Moment hierarchy for the spin-1/2 anisotropic XY model on the staggered dimer cubic lattice, J = (0.5, 1, 0.6), η = −0.5

Spins 1/2 with Pauli matrices X, Y, Z sit on the infinite staggered dimer cubic lattice. Its 3D cell has two sites (A1, A2), and A2(−1,1,1) is A2 shifted by (−1,1,1) cells. Each cell's six bonds form three symmetry classes:
class 1, J₁ = 0.5: A1–A2 (making dimers)
class 2, J₂ = 1: A1–A2(−1,1,1) (making dimers)
class 3, J₃ = 0.6: A1–A2(−1,0,0), A1–A2(0,0,1), A1–A2(−1,1,0), A1–A2(0,1,1) (making sheets)
H = Σ J (XᵢXⱼ + η YᵢYⱼ) counts each bond once, with η = −0.5. Bound the ground-state energy per site, e.

Bounds and proved ranges are rounded outwards (lower ends down, upper ends up). Gaps and percentages come from the printed numbers.

Let x₁, x₂, x₃ be the means of ⟨XX⟩ over each class and y₁, y₂, y₃ those of ⟨YY⟩ over each class. Then e = 0.25 x₁ + 0.5 x₂ + 1.2 x₃ − 0.125 y₁ − 0.25 y₂ − 0.6 y₃. One bond splits into blocks with ZZ = −1 and 1, with levels −0.25, 0.25, −0.75, 0.75 in class 1; −0.5, 0.5, −1.5, 1.5 in class 2; −0.3, 0.3, −0.9, 0.9 in class 3. Term by term, e ≥ −(1/2) × 0.75 − (1/2) × 1.5 − 2 × 0.9 = −2.9250.

Any state bounds e from above. These repeat a unit along the given cell vectors, perhaps with commuting or disjoint gates on top, so that interval arithmetic can evaluate them on the infinite lattice.
optimized unit | repeated by | e ≤
two unentangled spins | (1,0,0) (0,1,0) (0,0,1) | −1.95 + 10⁻⁶
two spins with 6 commuting gates exp(−iθSᶻSᶻ), one a bond, in local axes | (1,0,0) (0,1,0) (0,0,1) | −1.9765
one 16-site cluster | (2,0,0) (1,−2,0) (0,1,2) | −1.9671
one 16-site cluster joined by four 4-site gates | (2,−2,0) (1,1,0) (1,0,2) | −1.9728

The matrix ⟨P†Q⟩ over any list of operators is positive semidefinite in every state. A ground state averaged over symmetries keeps its energy, so entries can be equated under translations and 16 point operations, and many vanish or coincide by spin symmetries and time reversal. Optimizing over the remaining entries, or moments, is a semidefinite program, whose dual certificate is verified in interval arithmetic. The list is centred on A1, with 1 included, and reach is the sum of an operator's sites' distances from the centre, in bonds. For example, with A1, A2, A2(−1,1,1), A2(−1,0,0) as sites 0 to 3, the matrix's real part includes
P \ Q | X₀ | X₁ | X₂ | iZ₀Y₂ | iZ₀Y₃
X₀ | 1 | x₁ | x₂ | y₂ | y₃
X₁ | x₁ | 1 | ⟨X₁X₂⟩ | 0 | 0
X₂ | x₂ | ⟨X₁X₂⟩ | 1 | −⟨Z₀Z₂⟩ | 0
iZ₀Y₂ | y₂ | 0 | −⟨Z₀Z₂⟩ | 1 | ⟨Y₂Y₃⟩
iZ₀Y₃ | y₃ | 0 | 0 | ⟨Y₂Y₃⟩ | 1

rung | operators added (how many) | moments | e ≥ | relative gap to −1.9765 | seconds
1 | X, Y, Z to reach 1 (21); H's own bond strings to reach 1 (12) | 21 | −2.1802 | 10% | <0.1
2 | X, Y, Z to reach 2 (75) | 78 | −2.1802 | 10% | <0.1
3 | other Pauli strings on bonds to reach 1 (42) | 78 | −1.9855 | 0.46% | <0.1
4 | products of spins two steps apart to reach 2 (297) | 1041 | −1.9812 | 0.24% | 0.8
5 | three-spin products to reach 2 (405) | 1041 | −1.9784 | 0.096% | 1
6 | X, Y, Z to reach 3 (189); H's own bond strings to reach 3 (72); other Pauli strings on bonds to reach 3 (252) | 4446 | −1.9777 | 0.061% | 36
Three-spin products live on connected triples.

Starting from rung 5's −1.9784, each group of operators is either dropped or extended by one shell, and the extensions' gains were used to choose rung 6:
operators | e ≥ if dropped | next reach (how many) | moments | e ≥ if extended
X, Y, Z | −1.9784 | 3 (189) | 3132 | −1.9782
H's own bond strings | −1.9784 | 3 (72) | 1758 | −1.9781
other Pauli strings on bonds | −1.9791 | 3 (252) | 2815 | −1.9779
products of spins two steps apart | −1.9824 | not run | – | –
three-spin products | −1.9812 | not run | – | –
Dropping products of spins two steps apart costs most, 0.004 or 211% of that rung's gap. Of the extensions that were run, that of other Pauli strings on bonds gains most, 0.0005 or 26% of that rung's gap. Adding other Pauli strings on bonds gained 0.1947 at first, but only 0.0007 of that is lost by dropping them now.

Rung 6 raises the −2.9250 found by hand to −1.9777, with a separate certificate that isn't printed. So −1.9777 ≤ e ≤ −1.9765. Diagonalizing 16 sites with periods (2,−1,0) (1,0,2) (0,2,0) gives an uncertified −1.9783, which the lower bound rules out for the infinite lattice. Minimizing and maximizing a mean under rung 5 and e ≤ −1.9765 bounds it too.
symmetry-averaged mean | rung 6, uncertified | best trial state | proved range
x₁ | −0.983 | −0.985 | −0.991 to −0.969
x₂ | −0.989 | −0.991 | −0.995 to −0.979
x₃ | −0.983 | −0.985 | not run
y₁ | 0.041 | 0.036 | not run
y₂ | 0.091 | 0.085 | not run
y₃ | 0.049 | 0.045 | 0.032 to 0.072
XX on A1–A1(1,0,0) (2 steps) | 0.981 | not run | 0.968 to 0.990
XX on A1–A1(0,1,0) (2 steps) | 0.981 | not run | 0.968 to 0.990
XX on A1–A2(0,1,0) (3 steps) | −0.981 | not run | −0.994 to −0.958
XX on A1–A2(−1,0,1) (3 steps) | −0.981 | not run | not run
XX on A1–A1(1,1,0) (4 steps) | 0.981 | not run | not run

At other values of η, rung 5 and a state with commuting gates, its repeating unit and angles chosen afresh for each row, give these bounds, beside some of the rung's uncertified means:
η | e ≥ | e ≤ | relative gap | y₁ | y₂ | y₃ | XX on A1–A1(1,0,0)
−1.1 | −2.2726 | −2.2396 | 1.5% | 0.86 | 0.89 | 0.86 | 0.13
−0.9 | −2.0624 | −2.0344 | 1.4% | 0.17 | 0.26 | 0.18 | 0.86
−0.7 | −2.0091 | −2.0015 | 0.38% | 0.07 | 0.15 | 0.09 | 0.95
−0.3 | −1.9599 | −1.9595 | 0.020% | 0.02 | 0.05 | 0.03 | 0.99
−0.1 | −1.9511 | −1.9510 | 0.0051% | 0.01 | 0.02 | 0.01 | 1.00
0.3 | −1.9599 | −1.9595 | 0.020% | −0.02 | −0.05 | −0.03 | 0.99